Slowest relaxation of a stirred mixture of 3 species

N particles react by
2A ⇌ 2C, k = 4 forward, 1 back
A + B ⇌ A + C, k = 2 forward, 3 back
A + B ⇌ 2C, k = 4 forward, 3 back
2B ⇌ B + C, k = 2 forward, 3 back
at rates k·nn′/N, or k·n(n − 1)/N for like reactants. Bound the master equation's least nonzero decay rate Δ, over all compositions, as N → ∞.

All bounds are rounded outwards (lower ones down, upper ones up). The percentage width comes from the printed bounds.

Write dp/dt = −Hp/N. Detailed balance holds at A:B:C = 1:3:2, so H is similar to a sum of positive terms hᵢⱼ, one for each pair of particles. Two particles: H = [[8,0,0,−2], [0,6,−3,−6], [0,−2,3,0], [−8,−4,0,8]] on AA,AB,AC,CC; H = [[4,−3], [−4,3]] on BB,BC. So a pair term has norm at most 13.941.

Upper bounds. The fractions obey a′ = −8a² − 4ab + 5c², b′ = −6ab + 3ac − 2b² + 3bc + 3c², c′ = 8a² + 10ab − 3ac + 2b² − 3bc − 8c². Near an equilibrium, linear observables are eigenfunctions up to an error of order 1/√N, so each nonzero eigenvalue x of the linearized dynamics is at least Δ. Its matrix is minus the Jacobian. For example, by composition A:B:C,
1:3:2 has [[14,2,−10], [6,6,−12], [−20,−8,22]]/3, x(x − 2)(x − 12) = 0, so Δ ≤ 2.

Lower bounds. H² sums products of pair terms that coincide (≥ 0), share one particle (T) or are disjoint (R ≥ 0). If T + tR ≥ κH for n particles and some fixed t, averaging over the n-subsets of N particles gives T + tR(n − 3)/(N − 3) ≥ κH(N − 2)/(n − 2). For large N the left side is at most H², so Δ ≥ κ/(n − 2). For n = 3, κ is the least generalized eigenvalue away from the zero mode. On the class of connected states on which H acts:
AAA,AAB,AAC,ABB,ABC,ACC,BBB,BBC,BCC,CCC: H = [[24,0,0,0,0,−2,0,0,0,0], [0,20,−6,0,0,−6,0,0,−2,0], [0,−4,14,0,0,0,0,0,0,−6], [0,0,0,16,−6,0,0,0,−6,0], [0,0,0,−8,12,−6,0,0,0,−18], [−24,−8,0,0,−2,14,0,0,0,0], [0,0,0,0,0,0,12,−6,0,0], [0,0,0,0,0,0,−12,10,−6,0], [0,−8,0,−8,0,0,0,−4,14,0], [0,0,−8,0,−4,0,0,0,0,24]], T = [[384,0,0,0,4,−44,0,0,0,0], [0,276,−150,0,12,−120,0,8,−36,36], [0,−100,158,0,16,12,0,0,8,−132], [0,0,0,192,−120,36,0,24,−96,108], [144,48,96,−160,174,−102,0,0,36,−396], [−528,−160,24,16,−34,170,0,0,16,0], [0,0,0,0,0,0,132,−90,36,0], [0,48,0,48,0,0,−180,126,−102,0], [0,−144,48,−128,36,48,48,−68,138,0], [0,32,−176,32,−88,0,0,0,0,384]], κ = −6.786
That proves nothing.

Lower bounds on Δ as n grows. Knabe's version uses only the n-particle gap ε and the pair term's norm, and the other columns are κ/(n − 2):
n | largest matrix | gap ε of H ≥ | Knabe (ε − 13.941)/(n − 2) | t = 0 | t = 1 | t = 100 | seconds
3 | 10 | 2.219 | none | fails (≈ −6.8) | fails (≈ −6.8) | fails (≈ −6.8) | 0.01
4 | 15 | 4.37 | none | fails (≈ −3.1) | fails (≈ −2.3) | fails (≈ −0.035) | 0.01
5 | 21 | 6.478 | none | fails (≈ −1.7) | fails (≈ −0.80) | 1.85 | 0.02
7 | 36 | 10.59 | none | fails (≈ −0.36) | 0.397 | 1.941 | 0.02
10 | 66 | 16.66 | 0.339 | 0.424 | 1.03 | 1.968 | 0.04
15 | 136 | 26.7 | 0.981 | 0.950 | 1.42 | 1.982 | 0.1
25 | 351 | 46.73 | 1.42 | 1.32 | 1.68 | 1.9905 | 0.8

So 1.9905 ≤ Δ ≤ 2, a width of 0.48% of the upper bound. A worst state (uncertified) at n = 25, t = 100 has mean composition 18:50:32%, against 17:50:33% for the best equilibrium above.